An electron and a repulsive charge in a hard sphere with a cubic field and a magnetic field

In atomic units and without spin, H = ½(p + A)² + 1/r − 0.05(x⁴ + y⁴ + z⁴ − 3x²y² − 3y²z² − 3z²x²), with A = 0.2(−y, x, 0), in the continuum ball r < 3, with ψ = 0 at its wall. Enclose E, the lowest level with L_z ≡ 0 mod 4 and even parity in z. Levels are counted within that sector.

Bounds are rounded outwards (lower ones and floors down, upper ones up). Gaps come from the printed numbers.

Split off U = −0.05(x⁴ + y⁴ + z⁴ − 3x²y² − 3y²z² − 3z²x²) + 0.02(x² + y²), which is at least −4.05 in the ball. The rest, including 0.2L_z, separates, and local energies bound its first levels:
level | orbital (m) | at least | with U = −4.05
1 | 1s | 1.279 | −2.771
2 | 3d (0) | 2.382 | −1.668
3 | 2s | 3.173 | −0.877
4 | 5g (−4) | 3.397 | −0.653
5 | 5g (0) | 4.197 | 0.147
6 | 5g (4) | 4.997 | 0.947
7 | 4d (0) | 5.267 | 1.217
8 | 7i (−4) | 5.788 | 1.738
9 | 3s | 6.067 | 2.017
10 | 7i (0) | 6.588 | 2.538
11 | 7i (4) | 7.388 | 3.338

Try f = (3 − r)Y(0, 0), where Y(ℓ, m) are normalized spherical harmonics with Condon–Shortley signs.
  (x⁴ + y⁴ + z⁴ − 3x²y² − 3y²z² − 3z²x²)Y(0, 0) = r⁴[(√70/42)Y(4, 4) + (1/3)Y(4, 0) + (√70/42)Y(4, −4)], and ⟨r⁴⟩ = 135/14.
  (x² + y²)Y(0, 0) = r²[(2/3)Y(0, 0) − (2√5/15)Y(2, 0)], and ⟨r²⟩ = 18/7.
With ⟨½p²⟩ = 5/9 and ⟨1/r⟩ = 5/6, E ≤ 5/9 + 5/6 + 6/175 ≤ 1.424, and the variance is 0.7585. Temple's bound E ≥ ⟨H⟩ − variance/(ρ − ⟨H⟩) needs a floor ρ under level 2 but above ⟨H⟩, and −1.668 is too low.

To raise it, replace U by sU − 4.05(1 − s), so that every level rises with s. A floor ρ for one level then stays valid at larger s. There, each negative root of (H − ρ)v = μ(H − ρ)²v in a basis gives a floor ρ + 1/μ for one of the levels below (Lehmann). With 144 polynomials, and each s chosen beforehand from their Ritz values:
s | floor used | new floors, from level 1 | seconds, given the matrices
0.15 | 3.338 for level 11 | −2.158, −1.098, −0.270, −0.053, 0.732, 1.542, 1.793, 2.394, 2.630, 3.120 | 0.009
0.25 | 3.120 for level 10 | −1.751, −0.721, 0.127, 0.349, 1.121, 1.935, 2.178, 2.829, 3.037 | 0.008
0.4 | 2.829 for level 8 | −1.143, −0.161, 0.711, 0.957, 1.706, 2.520, 2.757 | 0.008
0.45 | 2.757 for level 7 | −0.940, 0.025, 0.903, 1.160, 1.902, 2.713 | 0.007
0.65 | 2.713 for level 6 | −0.134, 0.762, 1.658, 1.977, 2.683 | 0.007
0.8 | 2.683 for level 5 | 0.467, 1.307, 2.213, 2.588 | 0.007
0.85 | 2.588 for level 4 | 0.666, 1.488, 2.396 | 0.007
1 | 2.396 for level 3 | 1.262, 2.026 | 0.006
With ρ = 2.026 as the floor for level 2, the single function f gives E ≥ 1.4232 − 0.7585/0.6028 ≥ 0.1. Four orthogonal functions, each normalized, do better:
function | row of H | row of H² | coefficient
(3 − r)Y(0, 0) | 1.4232, −0.4183, −0.2524, −0.1509 | 2.7839, −3.1767, −1.4509, −0.7609 | 15
(3 − r)(r − 3/2)Y(0, 0) | −0.4183, 3.5400, −0.3816, −0.2281 | −3.1767, 19.1941, −3.2538, −1.7859 | 3
r⁴(3 − r)Y(4, 0) | −0.2524, −0.3816, 4.5468, −0.1281 | −1.4509, −3.2538, 31.7227, −1.1064 | 1
r⁴(3 − r)Y(4, −4) | −0.1509, −0.2281, −0.1281, 3.8551 | −0.7609, −1.7859, −1.1064, 25.6587 | 1
That mixture has ⟨H⟩ ≈ 306.8215/236 ≈ 1.3001, ⟨H²⟩ ≈ 471.7978/236 ≈ 1.9991 and variance 0.309, so 0.87 ≤ E ≤ 1.31.

Lehmann's lower bound is Temple's for the best mixture. Here it and Ritz's upper bound use polynomials in r, x, y and z that vanish at the wall, and Δ ≈ 0.763 is the distance to level 2.
degree | functions | Lehmann from 2.026 | Ritz | gap/Δ | seconds, given the matrices
1 | 1 | 0.1 | 1.5 | 1.8 | 0.003
2 | 2 | 0.77 | 1.35 | 0.76 | 0.003
3 | 4 | 1.11 | 1.33 | 0.29 | 0.003
4 | 6 | 1.12 | 1.33 | 0.28 | 0.003
5 | 11 | 1.185 | 1.271 | 0.11 | 0.003
7 | 24 | 1.2540 | 1.2637 | 0.013 | 0.004
9 | 45 | 1.2585 | 1.2630 | 0.0059 | 0.005
11 | 76 | 1.26263 | 1.26278 | 2.0e-4 | 0.006
14 | 144 | 1.2627662 | 1.2627687 | 3.3e-6 | 0.01
The first floor, −1.668, is below E itself.

The best function has ⟨x⁴ + y⁴ + z⁴ − 3x²y² − 3y²z² − 3z²x²⟩ ≈ 2.61 (f has 0) and ⟨x² + y²⟩ ≈ 2.10 (f has 1.71), and its largest weights are 0.9750 on Y(0, 0), 0.0133 on Y(4, 0), 0.0080 on Y(4, −4), 0.0025 on Y(4, 4) and 7.9e-4 on Y(2, 0) (uncertified).

Scaling the applied fields:
factor | steps in s | level 2's floor before | after | lower | upper
0.1 | 1 | 1.977 | 2.354 | 1.27967 | 1.27968
0.3 | 2 | 1.167 | 2.294 | 1.27897 | 1.27898
0.7 | 6 | −0.453 | 2.153 | 1.27358 | 1.27359
1 | 8 | −1.668 | 2.026 | 1.26276 | 1.26277
At factor 1.3 no bound was found.